14 free fermions in a floor plan of ten rectangles

· · · · A
· · B C D
E F G H ·
I J · · ·

The lettered columns are 2, 2, 1, 3 and 2 wide, and the rows, from the top, 2, 2, 1 and 2 high. Spinless fermions fill the lowest 14 levels λₙ of the continuum −∇² in their union, which has hard walls. Bound each level and the total energy. How sharp is Yang's inequality?

Bounds are rounded outwards (lower ones down, upper ones up). Gaps and percentages come from the printed bounds.

With area 32, the Li–Yau bound on the sum is 2π×14²/32 ≥ 38.48. Cutting the region into rectangles, and freeing each side that isn't entirely wall, lowers every level. A rectangle's levels are π² times the sum of (half-waves/length)² along x and y:

piece | size | hard on | levels/π²
AD | 2×4 | right, bottom, top | (1/4)² + (1/4)² = 1/8; (1/4)² + (1/2)² = 5/16; (1/4)² + (3/4)² = 5/8; (3/4)² + (1/4)² = 5/8; too high: (3/4)² + (1/2)² = 13/16
BCGH | 4×3 | bottom, top | 0 + (1/3)² = 1/9; (1/4)² + (1/3)² = 25/144; (1/2)² + (1/3)² = 13/36; 0 + (2/3)² = 4/9; (1/4)² + (2/3)² = 73/144; too high: (3/4)² + (1/3)² = 97/144
EFIJ | 4×3 | left, bottom, top | (1/8)² + (1/3)² = 73/576; (3/8)² + (1/3)² = 145/576; (1/8)² + (2/3)² = 265/576; (5/8)² + (1/3)² = 289/576; (3/8)² + (2/3)² = 337/576; too high: (5/8)² + (2/3)² = 481/576

Hard partitions raise every level:

piece | size | levels/π²
AD | 2×4 | (1/2)² + (1/4)² = 5/16; (1/2)² + (1/2)² = 1/2; (1/2)² + (3/4)² = 13/16; too high: 1 + (1/4)² = 17/16
BCGH, EFIJ | 4×3 | (1/4)² + (1/3)² = 25/144; (1/2)² + (1/3)² = 13/36; (1/4)² + (2/3)² = 73/144; (3/4)² + (1/3)² = 97/144; (1/2)² + (2/3)² = 25/36; (3/4)² + (2/3)² = 145/144; too high: (1/4)² + 1 = 17/16

Crouzeix–Raviart levels μₙ on triangles of diameter at most h give 1/λₙ ≤ 1/μₙ + (0.1893h)² (Liu). This proves λ₂₁ ≥ 11.1, which lets the Lehmann–Goerisch method turn 20 piecewise polynomial Ritz functions into lower bounds. Level by level, there are four lower bounds and two upper ones:

n | ≥ cut | ≥ enclosing 10×7 box | ≥ Liu | ≥ Lehmann | ≤ Ritz | ≤ partitioned
1 | 1.096 | 0.300 | 1.556 | 1.56794 | 1.56796 | 1.714
2 | 1.233 | 0.596 | 1.697 | 1.70416 | 1.70417 | 1.714
3 | 1.250 | 0.904 | 2.393 | 2.42314 | 2.42316 | 3.085
4 | 1.713 | 1.089 | 3.257 | 3.29156 | 3.29158 | 3.565
5 | 2.484 | 1.200 | 3.492 | 3.52237 | 3.52239 | 3.565
6 | 3.084 | 1.693 | 4.341 | 4.38691 | 4.38693 | 4.935
7 | 3.564 | 1.780 | 4.865 | 4.93091 | 4.93093 | 5.004
8 | 4.386 | 1.911 | 4.932 | 4.99254 | 4.99256 | 5.004
9 | 4.540 | 2.207 | 5.632 | 5.72331 | 5.72339 | 6.649
10 | 4.951 | 2.384 | 6.331 | 6.44445 | 6.44451 | 6.649
11 | 5.003 | 2.668 | 6.558 | 6.67084 | 6.67097 | 6.854
12 | 5.774 | 2.701 | 6.690 | 6.78985 | 6.78990 | 6.854
13 | 6.168 | 3.273 | 7.474 | 7.61590 | 7.61630 | 8.020
14 | 6.168 | 3.321 | 7.770 | 7.95653 | 7.95704 | 9.939

Below, bracketing sums the cut and partitioned columns, and the finer Liu row and the last row sum theirs. The other rows are separate runs. Rows with a polynomial degree use Lehmann–Goerisch and Ritz, on meshes that are plain or graded towards the re-entrant corners. Liu's totals are compared with the last upper bound.

method | size | total ≥ | total ≤ | gap/upper | time
bracketing | 3 and 3 pieces | 51.4 | 73.6 | 30% | –
Liu, h = 0.90 | 376 edges | 55.55 | – | 18% | 70 ms
Liu, h = 0.23 | 6400 edges | 66.98 | – | 1.5% | 1.0 s
degree 2 | 105 functions | no bound, as Ritz value 20 is 12.26 | 72.32 | – | 10 ms
degree 3 | 259 functions | 65.7 | 68.4 | 3.9% | 40 ms
degree 3, graded | 685 functions | 67.29 | 68.21 | 1.3% | 90 ms
degree 5, graded | 3191 functions | 68.0204 | 68.0218 | 0.0021% | 0.4 s

In the plane, Yang's second inequality limits each level to three times the mean of those before it. For n = 2 to 14, the Ritz values make that at most 4.71, 4.91, 5.70, 6.75, 7.51, 8.45, 9.36, 10.1, 10.9, 11.7, 12.5, 13.2, 13.9. It comes closest at n = 10, where Lehmann's bound is 59% of the limit.